Density-matrix conditions for a seven-site cluster with 11 bonds in the Hubbard model

The seven sites have one orbital each, and the 11 bonds are 1–2–3–4–5–6, 1–6, 2–6, 3–5, 3–7, 4–7 and 5–7. The Hamiltonian is H = −t Σ hᵢⱼ + U Σ nᵢ↑nᵢ↓, where hᵢⱼ = Σσ (c†ᵢσ cⱼσ + h.c.) hops along a bond. Here t = 1 and U = 4, so energies are in units of t.

We bound E₀, the lowest energy of this finite lattice model with six electrons and any spin, by minimizing ⟨H⟩ under conditions that every two-electron density matrix obeys. The dual solutions are verified in interval arithmetic.

Bounds are rounded outwards (lower ones down, upper ones up). Gaps, gains and their percentages come from the printed numbers, and those marked ≤ are rounded up.

The one-electron levels are −3.314, −1.836, 0, 0.664, 1, 1.486 and 2, so six free electrons close a shell below a gap of 0.664. The best determinant found, which breaks spin symmetry with |n↑ − n↓| up to 0.76, gives E₀ ≤ −5.394 and a Lanczos vector of spin 0 over 1225 determinants gives E₀ ≤ −6.326, a correlation energy of 0.932.

Averaged over spin rotations and the four permutations of the sites that preserve H, the one- and two-electron density matrices have 245 distinct entries, which fix ⟨H⟩ and are tied by ⟨Σnᵢ⟩ = 6 and ⟨c†c(Σnᵢ − 6)⟩ = 0. Condition D asks for ⟨A†A⟩ ≥ 0 for every combination A of products cc, which gives blocks of 28 singlet and 21 triplet pairs. Alone, it lets all 15 electron pairs take the ground state of two electrons with the one-body terms divided by 5. That energy is at least −1.1470 for a singlet and −1.0300 for a triplet, so E₀ ≥ 15×(−1.1470) = −17.2050. This puts 5.29 electrons in one orbital.

Q does the same for c†c†, and G for c†c less a constant, with 49 charge and 49 spin operators. T1 and T2 ask for ⟨A†A + AA†⟩ ≥ 0 with A made of ccc or of c†cc, in which three-electron terms cancel; T2 has 343 spin-½ and 147 spin-3/2 operators. Symmetry splits the blocks further.

conditions | largest block | seconds | E₀ ≥ | gap/correlation energy
DQ | 14 | 0.1 | −7.903 | 169%
DG | 21 | 0.2 | −6.932 | 65%
DQG | 21 | 0.2 | −6.883 | 60%
DQG + T1 | 40 | 0.3 | −6.672 | 37%
DQG + T2 terms within a bond | 31 | 0.2 | −6.883 | 60%
DQG + T2 terms on any two sites | 55 | 0.4 | −6.823 | 53%
DQG + T1 + T2 | 124 | 2.2 | −6.526 | 21%

The optima found violate the missing conditions by these lowest eigenvalues, for A with a unit vector of coefficients over distinct products of spin orbitals.

optimum | Q (singlet, triplet) | G (charge, spin) | T1 (spin ½, 3/2) | T2 (spin ½, 3/2)
D | −1.9, −1.9 | −2.5, −11 | −1.9, −1.9 | −11, −11
DQ | imposed | −0.24, −0.29 | −0.10, −0.061 | −0.34, −0.35
DG | −0.066, ≥ 0 | imposed | −0.099, −0.040 | −0.12, −0.053
DQG | imposed | imposed | −0.049, −0.036 | −0.065, −0.044
DQG + T1 | imposed | imposed | imposed | −0.021, −0.026

A most violated T2 operator at the DQG optimum has 2%, 54% and 44% of its weight on one, two and three sites. Of the 0.357 that T1 and T2 gain together, T1 alone brings 59% and T2 within bonds 0%. Taking one block out of DQG lowers its unrounded bound by 0.345 for D's singlets, 0.317 for G's spin block, 0.105 for G's charge block, 0.049 for Q's singlets and 0.008 for D's triplets, and by under 0.001 for Q's triplets. Some of the uncertified optimal moments compare with the symmetry-averaged trial state's as follows.

moment | DQ | DQG | all five | trial state
⟨n₁⟩ | 0.851 | 0.865 | 0.853 | 0.826
⟨n₂⟩ | 0.912 | 0.900 | 0.902 | 0.957
⟨n₃⟩ | 0.880 | 0.881 | 0.885 | 0.948
⟨n₄⟩ | 0.782 | 0.787 | 0.786 | 0.683
⟨n₁↑n₁↓⟩ | 0.025 | 0.051 | 0.060 | 0.066
⟨n₂↑n₂↓⟩ | 0.044 | 0.071 | 0.088 | 0.118
⟨n₃↑n₃↓⟩ | 0.030 | 0.055 | 0.073 | 0.103
⟨n₄↑n₄↓⟩ | 0.011 | 0.037 | 0.048 | 0.049
⟨h₁₂⟩ | 1.114 | 0.987 | 1.021 | 1.129
⟨h₂₃⟩ | 0.903 | 0.843 | 0.869 | 1.013
⟨h₂₆⟩ | 0.530 | 0.674 | 0.599 | 0.316
⟨h₃₄⟩ | 0.777 | 0.699 | 0.715 | 0.776
⟨h₃₅⟩ | 0.118 | 0.308 | 0.281 | −0.132
⟨S₁·S₂⟩ | −0.501 | −0.258 | −0.245 | −0.289
⟨S₂·S₃⟩ | −0.295 | −0.156 | −0.170 | −0.253
⟨S₂·S₆⟩ | −0.091 | −0.084 | −0.040 | 0.048
⟨S₃·S₄⟩ | −0.270 | −0.144 | −0.129 | −0.101
natural occupation 2 | 1.879 | 1.817 | 1.807 | 1.838
natural occupation 3 | 1.347 | 1.159 | 1.224 | 1.657
natural occupation 4 | 0.334 | 0.535 | 0.462 | 0.214
natural occupation 5 | 0.306 | 0.312 | 0.327 | 0.156

As the electron number N varies, the first three rungs give these lower bounds.

N | best determinant | trial spin | E₀ ≤ | DQ | DG | DQG | last gap/correlation energy
2 | −5.94524 | 0 | −6.15534 | −6.15535 | −6.15535 | −6.15535 | ≤0.01%
3 | −7.407 | 1/2 | −7.705 | −7.903 | −7.740 | −7.723 | 6.0%
4 | −7.982 | 0 | −8.713 | −9.263 | −8.761 | −8.742 | 4.0%
5 | −7.076 | 1/2 | −7.857 | −9.002 | −8.173 | −8.147 | 37%
6 | −5.394 | 0 | −6.326 | −7.903 | −6.932 | −6.883 | 60%
7 | −3.654 | 1/2 | −4.420 | −6.107 | −5.150 | −5.028 | 79%
8 | −1.058 | 1 | −1.794 | −2.993 | −2.627 | −2.216 | 57%